A one-dimensional cluster ABCD with contact forces

The real line holds one particle A of mass 1, one particle B of mass 1, one particle C of mass 3 and one particle D of mass 2. H = Σpᵢ²/2mᵢ + Σgᵢⱼδ(xᵢ − xⱼ) over six pairs (ħ = 1), where g(AB) = −1, g(AC) = −2, g(AD) = 0, g(BC) = −2, g(BD) = −2 and g(CD) = 0. Is ABCD stable, and where is the bottom E of its spectrum?

Decimal bounds, including those on the margin of stability, are rounded outwards (lower ones down, upper ones up). Percentages come from the printed bounds.

A pair of reduced mass μ has the cusp exp(−κ|x|), with κ = −μg: κ(AB) = 1 × 1/2 = 1/2, κ(AC) = 2 × 3/4 = 3/2, κ(AD) = 0 × 2/3 = 0, κ(BC) = 2 × 3/4 = 3/2, κ(BD) = 2 × 2/3 = 4/3 and κ(CD) = 0 × 6/5 = 0. So AB is bound at −½ × 1/2 × 1 = −1/4, AC is bound at −½ × 3/2 × 2 = −3/2, BC is bound at −½ × 3/2 × 2 = −3/2 and BD is bound at −½ × 4/3 × 2 = −4/3.

Hall–Post: the internal kinetic energy is the sum of the pairs' relative ones with weights (mᵢ + mⱼ)/7, and each weight divides that pair's energy. That gives E ≥ −(1/4)/(2/7) − (3/2)/(4/7) − (3/2)/(4/7) − (4/3)/(3/7) = −665/72 ≥ −9.2362.

Barta: E is at least the least Hψ/ψ of any positive ψ. The product ψ of the six cusps cancels every δ, and decays in each gap at the rate a = Σκ of the pairs spanning it. With vᵢ = −∂ᵢ ln ψ/mᵢ, the twelve orderings up to reflection have
ordering | a | v | Hψ/ψ = −Σ½mv² | probability
ABCD | 2, 13/3, 4/3 | −2, −7/3, 1, 2/3 | −20/3 | 9/91
ABDC | 2, 13/3, 3 | −2, −7/3, 2/3, 1 | −20/3 | 4/91
ACBD | 2, 2, 4/3 | −2, 0, 2/3, 2/3 | −8/3 | 3/14
ACDB | 2, 2, 10/3 | −2, 0, −2/3, 10/3 | −8 | 3/35
ADBC | 2, 10/3, 3 | −2, −2/3, 1/3, 1 | −4 | 2/35
ADCB | 2, 10/3, 10/3 | −2, −2/3, 0, 10/3 | −8 | 9/175
BACD | 10/3, 13/3, 4/3 | −10/3, −1, 1, 2/3 | −8 | 27/455
BADC | 10/3, 13/3, 3 | −10/3, −1, 2/3, 1 | −8 | 12/455
BCAD | 10/3, 10/3, 4/3 | −10/3, 0, 2, 2/3 | −8 | 27/350
BDAC | 10/3, 2, 3 | −10/3, 2/3, −1, 1 | −8 | 2/35
CABD | 3, 2, 4/3 | −1, 1, 2/3, 2/3 | −8/3 | 1/7
CBAD | 3, 10/3, 4/3 | −1, −1/3, 2, 2/3 | −4 | 3/35
The least value, in ACDB, ADCB, BACD, BADC, BCAD and BDAC, proves E ≥ −8. The probabilities go as 1/Πa, and averaging gives E ≤ −16/3 ≤ −5.3333.

The v need not be a gradient. Squaring ∂ᵢ + mᵢvᵢ proves E ≥ −max Σ½mv² whenever the separation speeds of two neighbours, before and after their exchange, add up to at least −2g: 2 for AB, 4 for AC, 0 for AD, 4 for BC, 4 for BD and 0 for CD. The optimum rounds to this, with v reversed and negated in mirror images.
ordering | v | Σ½mv²
ABCD | −2.19, −1.91, 0.88, 0.72 | 5.9021
ABDC | −2.04, −2.07, 0.72, 0.88 | 5.90325
ACBD | −2.47, −0.43, 0.78, 1.5 | 5.882
ACDB | −1.89, 0.03, −0.5, 2.78 | 5.9016
ADBC | −2.11, −1.02, 0.19, 1.31 | 5.85865
ADCB | −1.73, −0.55, −0.02, 2.86 | 5.88935
BACD | −2.77, −1.05, 0.86, 0.61 | 5.8692
BADC | −2.87, −0.84, 0.59, 0.84 | 5.87775
BCAD | −2.67, −0.21, 1.88, 0.7 | 5.8878
BDAC | −2.7, 0.36, −1.07, 1.01 | 5.8772
CABD | −1.44, 0.52, 0.63, 1.57 | 5.90895
CBAD | −1.38, 0.16, 2.05, 0.96 | 5.89225
In ACDB, for instance, AC has 1.92 + 2.08 = 4 with CADB, CD has −0.53 + 0.53 = 0 with ADCB and DB has 3.28 + 0.72 = 4 with ACBD. Hence E ≥ −5.90895.

For an upper bound, let the rate in a gap depend freely on the two groups that it separates: a = 2.1 for A–BCD, 3 for B–ACD, 3.5 for C–ABD, 2 for D–ABC, 4.2 for AB–CD, 2.7 for AC–BD and 3.6 for AD–BC.
ordering | probability, rounded to sum to 1 | v | Σ½mv² | contacts Σga
ABCD | 0.1022 | −2.1, −2.1, 11/15, 1 | 6.217 | −2.1 − 8.4 = −10.5
ABDC | 0.0584 | −2.1, −2.1, 0.35, 7/6 | 6.574 | −2.1 − 8.4 = −10.5
ACBD | 0.1591 | −2.1, −0.2, 0.7, 1 | 3.510 | −4.2 − 5.4 − 4 = −13.6
ACDB | 0.1060 | −2.1, −0.2, −0.15, 3 | 6.788 | −4.2 − 6 = −10.2
ADBC | 0.0682 | −2.1, −0.75, 0.1, 7/6 | 4.814 | −7.2 − 7 = −14.2
ADCB | 0.0795 | −2.1, −0.75, 0.2, 3 | 7.328 | −6
BACD | 0.0716 | −3, −1.2, 11/15, 1 | 7.027 | −3 − 8.4 = −11.4
BADC | 0.0409 | −3, −1.2, 0.35, 7/6 | 7.384 | −3
BCAD | 0.0835 | −3, −0.2, 1.6, 1 | 6.840 | −6 − 7.2 = −13.2
BDAC | 0.0636 | −3, 0.15, −0.8, 7/6 | 6.884 | −6 − 7 = −13
CABD | 0.0954 | −7/6, 0.8, 0.7, 1 | 3.607 | −7 − 2.7 − 4 = −13.7
CBAD | 0.0716 | −7/6, −0.1, 1.6, 1 | 4.327 | −7 − 3.6 = −10.6
The unrounded entries give E ≤ −5.6340, and sums of 3, 8 and 24 such functions give −5.6740, −5.7033 and −5.7174 (1.2 s).

Against E ≤ −5.7174, relative gaps are 62% for Hall–Post, 40% for Barta and 3.0% for the unrounded v, whose bound is −5.8886 (80 ms). Uncertified, the optimum's multipliers (and the trial state) give probability 0.119 (0.146) to ACBD, 0.128 (0.110) to ACDB and 0.110 (0.103) to ABCD, the trial state's three likeliest orderings, while ⟨δ⟩ is 1.24 (1.21) for AB, 1.73 (1.74) for AC, 0.84 (0.93) for AD, 1.90 (1.84) for BC, 1.63 (1.54) for BD and 0.99 (1.17) for CD.

The same bound on the fragments gives thresholds of −4 for D + ABC, at least −3.3182 for A + BCD, −17/6 for AC + BD, at least −1.6757 for C + ABD, at least −1.5001 for B + ACD, −3/2 for AD + BC and −1/4 for AB + CD. So ABCD is stable, by at least 1.7174 and at most 1.8886, against D + ABC.